Four strictly correlated electrons in a dot of 13 squares

In the continuous plane, the density ρ is constant on unit squares, listed with their lowest corners: A (0,0) 0.5, B (2,1) 0.3, C (1,2) 0.4, D (2,2) 0.3, E (3,2) 0.2, F (0,3) 0.1, G (1,3) 0.4, H (2,3) 0.3, J (3,3) 0.4, K (0,4) 0.2, L (1,4) 0.4, M (2,4) 0.4, P (3,4) 0.1. Pairs at distance d repel with w = 1/√(d² + 1). V is the least mean repulsion of any plan, a joint distribution of the 4 positions with density ρ.

Bounds on V are rounded outwards (lower ones down, upper ones up), and the constant κ is rounded up. Gaps come from the printed numbers.

With ∫rρ = (7.9, 12.1) and ∫r²ρ ≈ 63.67, the mean d² of a pair is at most (2/3)(63.67 − 208.82/4) ≈ 7.64, which would need a fixed centre of mass. As w is falling and convex in d², V ≥ 2.041.

A plan on cell centres becomes a continuous one, with the same distances, when all particles slide together across their cells. This one gives V ≤ 2.460:
probability | cells | d² | repulsion, rounded
0.1 | ACJL | 5, 18, 17, 5, 4, 5 | 0.4082 + 0.2294 + 0.2357 + 0.4082 + 0.4472 + 0.4082 = 2.1369
0.2 | ADGM | 8, 10, 20, 2, 4, 2 | 0.3333 + 0.3015 + 0.2182 + 0.5774 + 0.4472 + 0.5774 = 2.4550
0.1 | ADHL | 8, 13, 17, 1, 5, 2 | 0.3333 + 0.2673 + 0.2357 + 0.7071 + 0.4082 + 0.5774 = 2.5290
0.1 | AEGM | 13, 10, 20, 5, 5, 2 | 0.2673 + 0.3015 + 0.2182 + 0.4082 + 0.4082 + 0.5774 = 2.1808
0.1 | BCJL | 2, 5, 10, 5, 4, 5 | 0.5774 + 0.4082 + 0.3015 + 0.4082 + 0.4472 + 0.4082 = 2.5507
0.1 | BFHP | 8, 4, 10, 4, 10, 2 | 0.3333 + 0.4472 + 0.3015 + 0.4472 + 0.3015 + 0.5774 = 2.4081
0.1 | BGJL | 5, 5, 10, 4, 1, 5 | 0.4082 + 0.4082 + 0.3015 + 0.4472 + 0.7071 + 0.4082 = 2.6804
0.1 | CEKM | 4, 5, 5, 13, 5, 4 | 0.4472 + 0.4082 + 0.4082 + 0.2673 + 0.4082 + 0.4472 = 2.3863
0.1 | CHJK | 2, 5, 5, 1, 5, 10 | 0.5774 + 0.4082 + 0.4082 + 0.7071 + 0.4082 + 0.3015 = 2.8106

For a lower bound, take any plan and round each coordinate up or down at random, independently and without bias, to a mesh of spacing h. That adds a variance of h²/6 on average, so if w″ ≤ κ the repulsion rises by at most κh²/6 for each pair and axis, or 2κh² in all. Here w″ peaks at d² = 1.5, and κ = 0.203 suffices. Whatever the plan, each cell's weight goes equally to its corners, giving node occupations m. So for any potential u on the nodes, the rounded plan costs at least the mesh bound, Σmu + min(repulsion − Σu), minimized over all their configurations. For h = 1, with an optimal u rounded:
y = 0, x = 0, 1: m = 0.125, 0.125; u = 0, 0.07
y = 1, x = 0, 1, 2, 3: m = 0.125, 0.125, 0.075, 0.075; u = 0.133, 0.276, 0.343, 0.301
y = 2, x = 1, 2, 3, 4: m = 0.1, 0.25, 0.2, 0.05; u = 0.529, 0.703, 0.605, 0.332
y = 3, x = 0, 1, 2, 3, 4: m = 0.025, 0.225, 0.35, 0.3, 0.15; u = 0.327, 0.695, 0.964, 0.801, 0.425
y = 4, x = 0, 1, 2, 3, 4: m = 0.075, 0.275, 0.375, 0.3, 0.125; u = 0.297, 0.635, 0.878, 0.71, 0.396
y = 5, x = 0, 1, 2, 3, 4: m = 0.05, 0.15, 0.2, 0.125, 0.025; u = 0.175, 0.385, 0.497, 0.435, 0.214
Rounded down, Σmu is 2.2947 and the minimum is −0.0241, with particles at (2, 2), (0, 3), (2, 4) and (4, 4).

Finer meshes, with upper bounds from sliding plans across cells of side h (the best of which stands for V in gap/V), give
h | nodes | mesh bound | 2κh², rounded up | V ≥ | V ≤ | gap/V | time
1 | 25 | 2.270 | 0.406 | 1.864 | 2.460 | 25% | 0.07 s
1/2 | 74 | 2.323 | 0.102 | 2.221 | 2.369 | 6.3% | 1 s
1/3 | 149 | 2.333 | 0.046 | 2.287 | 2.355 | 2.9% | 14 s

Averages over the finest plan (uncertified):
one electron in | the others' centre | nearest neighbour
A, around (0.5, 0.5) | (2.3, 3.5) | 2.8
B, around (2.5, 1.5) | (2.0, 3.8) | 1.9
C, around (1.5, 2.5) | (2.2, 3.3) | 1.8
D, around (2.5, 2.5) | (1.6, 3.0) | 1.7
E, around (3.5, 2.5) | (1.5, 3.3) | 1.9
F, around (0.5, 3.5) | (2.6, 3.2) | 1.9
G, around (1.5, 3.5) | (2.1, 2.8) | 1.6
H, around (2.5, 3.5) | (2.0, 3.1) | 1.7
J, around (3.5, 3.5) | (1.4, 2.8) | 1.8
K, around (0.5, 4.5) | (2.6, 3.0) | 1.9
L, around (1.5, 4.5) | (2.1, 2.4) | 1.7
M, around (2.5, 4.5) | (1.7, 2.5) | 1.7
P, around (3.5, 4.5) | (1.7, 2.8) | 1.9